Three lower bounds compared for a quartic-plus-sextic potential in four dimensions

(a) A particle in four dimensions has H = −∇² + V with V = r⁶/2 + 4r⁴ (ħ²/2m = 1). E₀ is its lowest energy. Bound E₀ by a solvable potential, by a factorization and by Temple's inequality.
(b) As in (a), with V = r⁶/2 + 9r⁴.

Bounds are rounded outwards (lower ones down, upper ones up), and energy variances are rounded up. Gaps, percentages and ratios of misses come from the rounded numbers as printed.

(a) The ground state has no node, so work among radial states. Here ∇²ψ = ψ″ + 3ψ′/r, with weight r³.

The harmonic potential V₀ = 25r²/4 has levels eₙ = (5/2)(4n + 4). Since
  V − V₀ + 9/4 = r⁶/2 + 4r⁴ − 25r²/4 + 9/4 = (r² − 2/3)²(r²/2 + 8/3) + 2(r² − 35/48)² + 5/3456 ≥ 0
min–max gives E₀ ≥ 10 − 9/4 = 31/4.

For real W(r), integrating ‖ψ′ + Wψ‖² by parts gives H = A†A + U, with A = d/dr + W and U = V + div W − W², where div W = W′ + 3W/r (it is enough to treat ψ that vanish near r = 0). As A†A ≥ 0, E₀ ≥ inf U, and a number lies under U if the difference can be written with no negative term. With W = br³ + ar, U = (1/2 − b²)r⁶ + (4 − 2ab)r⁴ + (6b − a²)r² + 4a, and inf U is largest near a = 2.30 and b = 0.707. For W = 7r³/10 + 23r/10,
  div W = 21r²/5 + 46/5 and W² = 49r⁶/100 + 161r⁴/50 + 529r²/100
  U = r⁶/100 + 39r⁴/50 − 109r²/100 + 46/5
  U − 441/50 = r⁶/100 + 39r⁴/50 − 109r²/100 + 19/50 = (r² − 2/3)²(r²/100 + 6527/9600) + (363/3200)(r² − 82/99)² ≥ 0
so E₀ ≥ 441/50 = 8.82.

Let E₁ be the next level in this sector. The harmonic potential V₀ = 9r² has levels eₙ = 3(4n + 4). Since
  V − V₀ + 19/4 = r⁶/2 + 4r⁴ − 9r² + 19/4 = (r² − 1)²(r²/2 + 19/4) + r⁴/4 ≥ 0
min–max gives E₁ ≥ 24 − 19/4 = 77/4. If E₁ ≥ ρ, then (H − E₀)(H − ρ) ≥ 0, so a state of mean energy η < ρ and variance σ² gives Temple's bounds η − σ²/(ρ − η) ≤ E₀ ≤ η.

For ψ = φ = e^(−7r²/4), (H − 14)ψ = (r⁶/2 + 4r⁴ − 49r²/4)φ. Averaging over the normalized φ², ⟨rⁿ⁺²⟩/⟨rⁿ⟩ = (n + 4)/7, so ⟨r²⟩ = 4/7, ⟨r⁴⟩ = 24/49, ⟨r⁶⟩ = 192/343, ⟨r⁸⟩ = 1920/2401, ⟨r¹⁰⟩ = 23040/16807 and ⟨r¹²⟩ = 46080/16807. Then
  (ψ, (H − 14)ψ) = ⟨r⁶/2 + 4r⁴ − 49r²/4⟩ = 96/343 + 96/49 − 7 = −1633/343
  ‖(H − 14)ψ‖² = ⟨r¹²/4 + 4r¹⁰ + 15r⁸/4 − 98r⁶ + 2401r⁴/16⟩ = 11520/16807 + 92160/16807 + 7200/2401 − 384/7 + 147/2 = 934821/33614
so η = 14 − 1633/343 = 3169/343 and σ² = 934821/33614 − (1633/343)² < 5.15. Thus E₀ ≥ 3169/343 − 5.15/(77/4 − 3169/343) > 8.72.

So 8.82 ≤ E₀ ≤ 9.24, a gap of 4.7% of the zero-point energy. Numerically (uncertified) E₀ ≈ 8.971. On the same scale the lower bounds 7.75, 8.82 and 8.72 miss it by 14%, 1.7% and 2.8%, and the upper by 3.0%. Here the factorization comes 0.251/0.151 ≈ 1.7 times closer than Temple's inequality.

(b) The harmonic potential V₀ = 9r² has levels eₙ = 3(4n + 4). Since
  V − V₀ + 9/4 = r⁶/2 + 9r⁴ − 9r² + 9/4 = 9(r² − 1/2)² + r⁶/2 ≥ 0
min–max gives E₀ ≥ 12 − 9/4 = 39/4.

With W = br² + a, U = r⁶/2 + (9 − b²)r⁴ − 2abr² + 5br − a² + 3a/r, and inf U is largest near a = 0.939 and b = 3.18. For W = 63r²/20 + 19/20,
  div W = 63r/4 + 57/(20r) and W² = 3969r⁴/400 + 1197r²/200 + 361/400
  U = r⁶/2 − 369r⁴/400 − 1197r²/200 + 63r/4 − 361/400 + 57/(20r)
  r(U − 11) = r⁷/2 − 369r⁵/400 − 1197r³/200 + 63r²/4 − 4761r/400 + 57/20 = (r − 3/5)²[(r − 5/4)²(r³/2 + 37r²/20 + 2769r/800 + 76/15) + r²/48 + 2695r/4608] + 367r³/22500 + 17r²/250 ≥ 0
so E₀ ≥ 11.

The harmonic potential V₀ = 16r² has levels eₙ = 4(4n + 4). Since
  V − V₀ + 41/6 = r⁶/2 + 9r⁴ − 16r² + 41/6 = (1/2)r²(r² − 1)² + 10(r² − 33/40)² + 13/480 ≥ 0
min–max gives E₁ ≥ 32 − 41/6 = 151/6.

For ψ = φ = e^(−2r²), (H − 16)ψ = (r⁶/2 + 9r⁴ − 16r²)φ. Averaging over the normalized φ², ⟨rⁿ⁺²⟩/⟨rⁿ⟩ = (n + 4)/8, so ⟨r²⟩ = 1/2, ⟨r⁴⟩ = 3/8, ⟨r⁶⟩ = 3/8, ⟨r⁸⟩ = 15/32, ⟨r¹⁰⟩ = 45/64 and ⟨r¹²⟩ = 315/256. Then
  (ψ, (H − 16)ψ) = ⟨r⁶/2 + 9r⁴ − 16r²⟩ = 3/16 + 27/8 − 8 = −71/16
  ‖(H − 16)ψ‖² = ⟨r¹²/4 + 9r¹⁰ + 65r⁸ − 288r⁶ + 256r⁴⟩ = 315/1024 + 405/64 + 975/32 − 108 + 96 = 25707/1024
so η = 16 − 71/16 = 185/16 and σ² = 25707/1024 − (71/16)² = 5543/1024. Thus E₀ ≥ 185/16 − (5543/1024)/(151/6 − 185/16) > 11.16.

So 11.16 ≤ E₀ ≤ 11.57, a gap of 3.6% of the zero-point energy. Numerically (uncertified) E₀ ≈ 11.415. On the same scale the lower bounds 9.75, 11.00 and 11.16 miss it by 15%, 3.6% and 2.2%, and the upper by 1.4%. Here Temple's inequality comes 0.415/0.255 ≈ 1.6 times closer than the factorization.